Covering a molecule with small reduced density matrices: 8 electrons in 7 orbitals of 1,2,4-triazole with its C3–H7 bond stretched to 1.20 Å

1,2,4-triazole (C₂H₃N₃, SMILES c1nc[nH]n1, with its heavy atoms numbered from the left), with its C3–H7 bond stretched from 1.07 to 1.20 Å. Bond lengths in Å: N2–C3, C1–N5 1.31; C3–N4 1.35. We keep 8 electrons in 7 localized RHF/6-31G orbitals, and freeze the other 28. Filled in the mean field: 1 = σ(C3–H7), 2 = sp(N5), 3 = π(N2–C3), 4 = π(C1–N5). Empty: 5 = π*(N2–C3–N4), 6 = π*(C1–N5), 7 = σ*(C3–H7).

H = Σ h_pq E_pq + ½ Σ (pq|rs)(E_pq E_rs − δ_qr E_ps), where E_pq = a_p†a_q + b_p†b_q, and a and b annihilate up and down electrons. Our bounds are for this finite model, defined by these rounded integrals, with h_pq = h_qp, (pq|rs) = (qp|rs) = (rs|pq) and all others zero. Repulsion integrals under 8 were replaced by their mean field. All energies are in millihartree.
h11 = −2734, h22 = −3024, h33 = −2555, h44 = −2771, h55 = −2291, h66 = −2352, h77 = −1963, h12 = −9, h17 = −258, h27 = 13, h34 = 15, h35 = 80, h36 = −35, h45 = 46, h46 = 263, h56 = −105
(11|11) = 663, (11|22) = 165, (11|33) = 318, (11|44) = 202, (11|55) = 395, (11|66) = 199, (11|77) = 625, (22|22) = 775, (22|33) = 212, (22|44) = 477, (22|55) = 243, (22|66) = 429, (22|77) = 166, (33|33) = 480, (33|44) = 279, (33|55) = 425, (33|66) = 330, (33|77) = 313, (44|44) = 474, (44|55) = 281, (44|66) = 453, (44|77) = 201, (55|55) = 468, (55|66) = 303, (55|77) = 386, (66|66) = 479, (66|77) = 199, (77|77) = 641
(13|13) = 12, (15|15) = 29, (17|17) = 161, (24|24) = 43, (26|26) = 36, (34|34) = 22, (35|35) = 107, (36|36) = 50, (45|45) = 31, (46|46) = 127, (56|56) = 40, (57|57) = 19
(11|17) = 22, (11|27) = 11, (11|34) = −41, (11|35) = −86, (11|36) = −29, (11|45) = 63, (22|17) = 23, (22|27) = −18, (22|34) = −9, (22|36) = 45, (22|45) = −76, (22|46) = −157, (22|56) = 67, (33|17) = 65, (33|35) = 62, (33|36) = −65, (33|45) = 28, (33|46) = 40, (33|56) = −62, (44|17) = 34, (44|27) = −8, (44|34) = 18, (44|36) = 50, (44|45) = −56, (44|46) = −52, (44|56) = 31, (55|17) = 95, (55|34) = −27, (55|35) = −16, (55|36) = −51, (55|45) = 44, (55|56) = −20, (66|17) = 32, (66|34) = 32, (66|35) = 39, (66|36) = 39, (66|45) = −48, (77|17) = −10, (77|27) = 11, (77|34) = −39, (77|35) = −80, (77|36) = −28, (77|45) = 59
(13|15) = −18, (13|37) = 8, (13|57) = −13, (14|15) = 10, (15|37) = −13, (15|57) = 21, (17|34) = −12, (17|35) = −31, (17|45) = 20, (24|25) = −14, (24|26) = −38, (25|26) = 12, (34|35) = 22, (34|36) = 15, (34|45) = −11, (34|46) = 33, (34|56) = −9, (35|36) = −32, (35|45) = −22, (35|46) = 11, (35|56) = −41, (36|45) = −18, (36|56) = 26, (37|57) = −11, (45|46) = 24, (45|56) = −11, (46|56) = −43

We want to raise a lower bound on the energy E of the lowest singlet by treating small clusters of orbitals exactly. Which clusters should they be, and how much does it matter that they agree where they overlap? The variational 2-RDM (two-electron reduced density matrix) lower bound, or bootstrap, is a semidefinite program. Its unknowns are the one- and two-body moments (expectation values), and it minimizes ⟨H⟩ under conditions that the true state meets. The moments that it finds, the minimizer, need not be those of any state. They can be taken real, and averaged over spin rotations and the changes of orbitals' signs that leave H unchanged. We start with the sum rules ⟨N⟩ = 8, ⟨E_pq N⟩ = 8⟨E_pq⟩ and ⟨S²⟩ = 0, and with ⟨O†O⟩ ≥ 0 for every O that removes two electrons (the P condition), adds two (Q) or moves one (G). At each step we try several further conditions, and keep the cheapest that gains at least two thirds as much as the best.

For orbital 1, say, α1 = a1†a1, β1 = b1†b1, α1′ = 1 − α1, n1 = E11, m1 = 2 − n1, S1 is its spin, and z1, s1 and d1 project on zero, single and double occupation. A configuration lists the number of electrons in each orbital. The upper bound comes from a truncated configuration-interaction (CI) trial state, here multireference CISD (up to two electrons moved from 2222000 or 2220020), at −13385.086. Its main configurations, with their weights rounded down, are 2222000 92.9%, 2220020 2.4%, 2202200 1.4%, 0222002 0.95%, 2220110 0.41%, 2211110 0.38%. We build several such states with the help of full CI, which is affordable here, and pick one with a small error. Full CI also guides the search, by showing how much is left to gain. Numbers are computed in floating point unless they are called proved. Proved bounds are rounded outwards. Unproved energies and gains can be off by 1 in their last digit, as we round them so that they add up. Working uses the printed numbers, an expectation value given without working uses the unrounded moments, and a 0 may be a small number rounded.

Step 1. P, Q and G give −13392.924, which leaves a gap of 7.838. We show a few of the moments, rounded, in units of 10⁻⁴. We mostly pick ones that differ a lot from the trial state's, or that a test below depends on.
moment | meaning | trial state | minimizer
m1n5 | holes in σ(C3–H7) times electrons in π*(N2–C3–N4) | 31 | 236
m1n6 | holes in σ(C3–H7) times electrons in π*(C1–N5) | 11 | 257
m1n7 | holes in σ(C3–H7) times electrons in σ*(C3–H7) | 414 | 539
n5n6 | electrons in π*(N2–C3–N4) times electrons in π*(C1–N5) | 140 | 439
n6n7 | electrons in π*(C1–N5) times electrons in σ*(C3–H7) | 11 | 225
E53² | a pair from π(N2–C3) to π*(N2–C3–N4) | −2428 | −2748
E71² | a pair from σ(C3–H7) to σ*(C3–H7) | −1935 | −2150
Against the trial state, the minimizer changes the terms of H that move no electrons by +10.48. Among the others, it saves most on moving a pair from σ(C3–H7) to σ*(C3–H7) (−3.47), then a pair from π(N2–C3) to π*(N2–C3–N4) (−3.42), then a pair from π(N2–C3) to π*(C1–N5) (−2.20).
With K = n5 + n6 + n7 electrons excited, ⟨K(K − 1)⟩/⟨K⟩ would be 1 for double excitations alone. It is 1.05 in the trial state and 1.88 in the minimizer, whose excitations come in larger bunches.

Erdahl's T1 condition is ⟨O†O + OO†⟩ ≥ 0 for any sum O of products of three annihilators. The three-body terms cancel. T2 is like T1, but for products of a creator followed by two annihilators. The negative eigenvalues of the whole T1 matrix, over spin orbitals, add up to −1898 in those units, with most weight on products of the orbitals 346 (14%), 157 (13%), 345 (6%) and 135 (5%). Those of T2 add up to −9291, led by 5†46 (4%), 3†17 (3%), 3†35 (3%) and 6†35 (3%).

To find the numbered tests, we scan thousands of simple inequalities at the minimizer, and pick a few that it breaks, favouring short ones with a large estimated gain.

(1) An odd number of electrons in σ(C3–H7), π*(N2–C3–N4) and σ*(C3–H7) leaves a net spin. With Y = m1 − n5 − n7 + 1 and T = S1 + S5 + S7, Y + 2Tz is odd, so its square is at least 1, and averaging over rotations gives 3Y² + 4T² ≥ 3.
⟨Y²⟩ = ⟨1 + 3 m1 − n5 − n7 + 2 z1 + 2 d5 + 2 d7 − 2 m1n5 − 2 m1n7 + 2 n5n7⟩ = 10000 + 3(281) − 668 − 274 + 2(138) + 2(279) + 2(129) − 2(236) − 2(539) + 2(145) = 9733
⟨T²⟩ = ⟨¾ s1 + ¾ s5 + ¾ s7 + 2 S1·S5 + 2 S1·S7 + 2 S5·S7⟩ = ¾(4) + ¾(109) + ¾(15) + 2(6) + 2(−4) + 2(−18) = 64
⟨3Y² + 4T² − 3⟩ = 3(9733) + 4(64) − 30000 = −545, which is impossible. The trial state gives 0.8.

(2) This tests the spins and occupations of σ(C3–H7), π*(N2–C3–N4) and σ*(C3–H7) with the T1 operators u = a1a5b7 and v = a1b5a7, writing (u,v) for ⟨u†v + vu†⟩.
(u,u) = ⟨α1α5β7 + α1′α5′β7′⟩ = ⟨½ m1 − ¼ m1n5 − ¼ m1n7 + ¼ n5n7 + ⅓ S1·S5 − ⅓ S1·S7 − ⅓ S5·S7⟩ = ½(281) − ¼(236) − ¼(539) + ¼(145) + ⅓(6) − ⅓(−4) − ⅓(−18) ≈ −7.7, which is already impossible
(v,v) = ⟨α1β5α7 + α1′β5′α7′⟩ = ⟨½ m1 − ¼ m1n5 − ¼ m1n7 + ¼ n5n7 − ⅓ S1·S5 + ⅓ S1·S7 − ⅓ S5·S7⟩ = ½(281) − ¼(236) − ¼(539) + ¼(145) − ⅓(6) + ⅓(−4) − ⅓(−18) ≈ −14.3, which is already impossible
(u,v) = ⟨−a5†b7†b5a7⟩ = ⟨⅔ S5·S7⟩ = ⅔(−18) = −12
For O = u + v, (O,O) = −7.7 + (−14.3) + 2(−12) = −46, which is impossible. The trial state gives 2.9.

We can ask that a few orbitals have a positive reduced density matrix, with only the electron numbers and spins that the other orbitals can complete. Its higher moments are new unknowns, shared with any other condition on those orbitals.
A condition's cost is its number of Lagrange multipliers: one for an equation or inequality, and r(r + 1)/2 for each spin block with r rows, which makes 3724 for P, Q and G. Its least eigenvalue is that of its matrix at the current minimizer, in the moments' units, with a row for each distinct product of operators. Its gain is the rise in the bound when we add it and solve again. A density matrix has a row for each allowed state. Higher moments are chosen to make the least eigenvalue as large as possible, even where kept conditions share them.
We rank the small sets of orbitals by an estimate of their gain, and try the leading ones and a few others.
condition | cost | least eigenvalue | gain
density matrix of {1,3,6} | 105 | −0.22 | 0.003
density matrix of {1,5,7} | 105 | −2.0 | 1.783
density matrix of {3,5,6} | 105 | −4.0 | 1.318
density matrix of {4,5,6} | 105 | −4.9 | 1.115
We keep the density matrix of {1,5,7}, and the gap falls to 6.055.

T2′ extends T2 by letting each of its two squares add its own single annihilators, on any of the same orbitals, to O. Braces limit O to some orbitals. Doublet or quartet limits O to that spin. Occupation probabilities are only the diagonal of a density matrix: each pattern of up and down electrons on the orbitals gets a nonnegative probability. Three-positivity is ⟨O†O⟩ ≥ 0 for every O with terms of degree one and three, with the three-body moments as new unknowns.
How much of that density matrix was needed? Each of these follows from it, and is tried in its place.
condition | cost | least eigenvalue | gain | part of its gain
occupation probabilities of {1,5,7} | 36 | −1.5 | 0.443 | 25%
T1 on {1,5,7} | 37 | −26 | 1.058 | 59%
quartet T2 on {1,5,7} | 45 | −10 | 0.173 | 10%
density matrices of {1,5}, {1,7} and {5,7} | 45 | −2.3 | 0.057 | 3%
T2′ on {1,5,7} | 606 | −15 | 1.243 | 70%
T1 on {1,5,7} plus T2′ on {1,5,7} | 643 | – | 1.472 | 83%
three-positivity on {1,5,7} | 1094 | −18 | 1.783 | 100%

Step 2.
moment | meaning | trial state | minimizer
m1n6 | holes in σ(C3–H7) times electrons in π*(C1–N5) | 11 | 278
m1n7 | holes in σ(C3–H7) times electrons in σ*(C3–H7) | 414 | 501
m3n7 | holes in π(N2–C3) times electrons in σ*(C3–H7) | 15 | 176
n6n7 | electrons in π*(C1–N5) times electrons in σ*(C3–H7) | 11 | 268
E53² | a pair from π(N2–C3) to π*(N2–C3–N4) | −2428 | −2765
⟨K(K − 1)⟩/⟨K⟩ is 1.88, against 1.05 in the trial state.

(3) An odd number of electrons in σ(C3–H7), π(N2–C3) and σ*(C3–H7) leaves a net spin. With Y = m1 + m3 − n7 − 1 and T = S1 + S3 + S7, Y + 2Tz is odd, so 3Y² + 4T² ≥ 3.
⟨Y²⟩ = ⟨1 − m1 − m3 + 3 n7 + 2 z1 + 2 z3 + 2 d7 + 2 m1m3 − 2 m1n7 − 2 m3n7⟩ = 10000 − 270 − 583 + 3(260) + 2(126) + 2(266) + 2(121) + 2(151) − 2(501) − 2(176) = 9901
⟨T²⟩ = ⟨¾ s1 + ¾ s3 + ¾ s7 + 2 S1·S3 + 2 S1·S7 + 2 S3·S7⟩ = ¾(18) + ¾(51) + ¾(18) + 2(−8) + 2(−8) + 2(−2) = 29.25
⟨3Y² + 4T² − 3⟩ = 3(9901) + 4(29.25) − 30000 = −180, which is impossible. The trial state gives 2.9.

An independent density matrix keeps its higher moments to itself, which matters only if it has two or more orbitals in common with another.
condition | cost | least eigenvalue | gain if independent | gain
density matrix of {1,3,7} | 105 | −0.71 | 0.114 | 0.122
density matrix of {1,5,6} | 105 | −1.1 | 0.038 | 0.041
density matrix of {3,4,5} | 105 | −5.3 | – | 0.575
density matrix of {3,4,6} | 105 | −3.2 | – | 0.848
density matrix of {3,5,6} | 105 | −3.9 | – | 1.175
density matrix of {4,5,6} | 105 | −4.6 | – | 0.873
We keep the density matrix of {3,5,6}, and the gap falls to 4.880.

Step 3.
moment | meaning | trial state | minimizer
m1n6 | holes in σ(C3–H7) times electrons in π*(C1–N5) | 11 | 226
m1n7 | holes in σ(C3–H7) times electrons in σ*(C3–H7) | 414 | 503
n6n7 | electrons in π*(C1–N5) times electrons in σ*(C3–H7) | 11 | 269
E53² | a pair from π(N2–C3) to π*(N2–C3–N4) | −2428 | −2703
E71² | a pair from σ(C3–H7) to σ*(C3–H7) | −1935 | −2106
⟨K(K − 1)⟩/⟨K⟩ is 1.67, against 1.05 in the trial state.

The negative eigenvalues of T1 add up to −1260, led by 137 (11%), 346 (9%), 456 (8%) and 157 (7%). Those of T2 add up to −6194, led by 3†35 (3%), 7†17 (3%), 4†45 (2%) and 5†46 (2%).

(4) This tests a diagonal element of T2 on σ(C3–H7), π*(C1–N5) and σ*(C3–H7), with u = a6†a1a7.
(u,u) = ⟨α1α6′α7 + α1′α6α7′⟩ = ⟨½ n7 + ¼ m1n6 − ¼ m1n7 − ¼ n6n7 − ⅓ S1·S6 + ⅓ S1·S7 − ⅓ S6·S7⟩ = ½(261) + ¼(226) − ¼(503) − ¼(269) − ⅓(−13) + ⅓(−9) − ⅓(15) ≈ −9.7, which is impossible. The trial state gives 3.

condition | cost | least eigenvalue | gain if independent | gain
density matrix of {1,6,7} | 105 | −2.6 | 0.132 | 0.141
density matrix of {2,3,6} | 105 | −0.12 | 0.004 | 0.004
density matrix of {3,4,5} | 105 | −3.4 | 0.180 | 0.204
density matrix of {3,4,6} | 105 | −1.8 | 0.390 | 0.560
density matrix of {4,5,6} | 105 | −1.6 | 0.406 | 0.426
We keep the density matrix of {3,4,6}, and the gap falls to 4.320.

Step 4.
moment | meaning | trial state | minimizer
m1n6 | holes in σ(C3–H7) times electrons in π*(C1–N5) | 11 | 231
m1n7 | holes in σ(C3–H7) times electrons in σ*(C3–H7) | 414 | 502
n6n7 | electrons in π*(C1–N5) times electrons in σ*(C3–H7) | 11 | 264
E53² | a pair from π(N2–C3) to π*(N2–C3–N4) | −2428 | −2638
E71² | a pair from σ(C3–H7) to σ*(C3–H7) | −1935 | −2104
Against the trial state, the minimizer changes the terms of H that move no electrons by +8.94. Among the others, it saves most on moving a pair from σ(C3–H7) to σ*(C3–H7) (−2.71), then a pair from π(N2–C3) to π*(N2–C3–N4) (−2.25), then two electrons from σ(C3–H7) and π(C1–N5) to π*(N2–C3–N4) and σ*(C3–H7) (−1.05).
⟨K(K − 1)⟩/⟨K⟩ is 1.57, against 1.05 in the trial state.

(5) An odd number of electrons in σ(C3–H7), π*(C1–N5) and σ*(C3–H7) leaves a net spin. With Y = m1 + n6 − n7 − 1 and T = S1 + S6 + S7, Y + 2Tz is odd, so 3Y² + 4T² ≥ 3.
⟨Y²⟩ = ⟨1 − m1 − n6 + 3 n7 + 2 z1 + 2 d6 + 2 d7 + 2 m1n6 − 2 m1n7 − 2 n6n7⟩ = 10000 − 268 − 700 + 3(259) + 2(126) + 2(290) + 2(122) + 2(231) − 2(502) − 2(264) = 9815
⟨T²⟩ = ⟨¾ s1 + ¾ s6 + ¾ s7 + 2 S1·S6 + 2 S1·S7 + 2 S6·S7⟩ = ¾(16) + ¾(120) + ¾(16) + 2(−15) + 2(−8) + 2(16) = 100
⟨3Y² + 4T² − 3⟩ = 3(9815) + 4(100) − 30000 = −155, which is impossible. The trial state gives 71.

condition | cost | least eigenvalue | gain if independent | gain
density matrix of {1,4,5} | 105 | −1.3 | 0.013 | 0.015
density matrix of {1,6,7} | 105 | −2.6 | 0.111 | 0.115
density matrix of {3,4,5} | 105 | −0.98 | 0.027 | 0.033
density matrix of {4,5,6} | 105 | −0.88 | 0.230 | 0.311
We keep the density matrix of {4,5,6}, and the gap falls to 4.009.

In one more step we solve with 6 conditions, but the one that we would keep narrows the gap by only 3%. We stop without it.

These four additions cost 420. Leaving out each addition in turn would lose 1.664, 0.646, 0.445 and 0.311. For comparison, P, Q and G would leave 3.621 with the density matrices of all triples at a cost of 3675, or 2.141 with all of T1 at a cost of 6958, or 1.255 with all of T2′ at a cost of 74781.

For the conditions that we kept, the Lagrange multipliers write H as a constant plus terms with nonnegative expectation values (a sum-of-squares certificate, too long to print). Rounding them and the trial state, checking in exact arithmetic and rounding the result outwards proves −13389.095 ≤ E ≤ −13385.085.
Evaluating the certificate in the trial state shows where the remaining gap is, rounded so as to add up: 0.363 in P, 0.514 in Q, 1.846 in G, 0.662 in the density matrix of {1,5,7}, 0.198 in the density matrix of {3,5,6}, 0.293 in the density matrix of {3,4,6} and 0.133 in the density matrix of {4,5,6}. Full CI gives −13386.258, so 1.172 of the gap is the trial state's own error.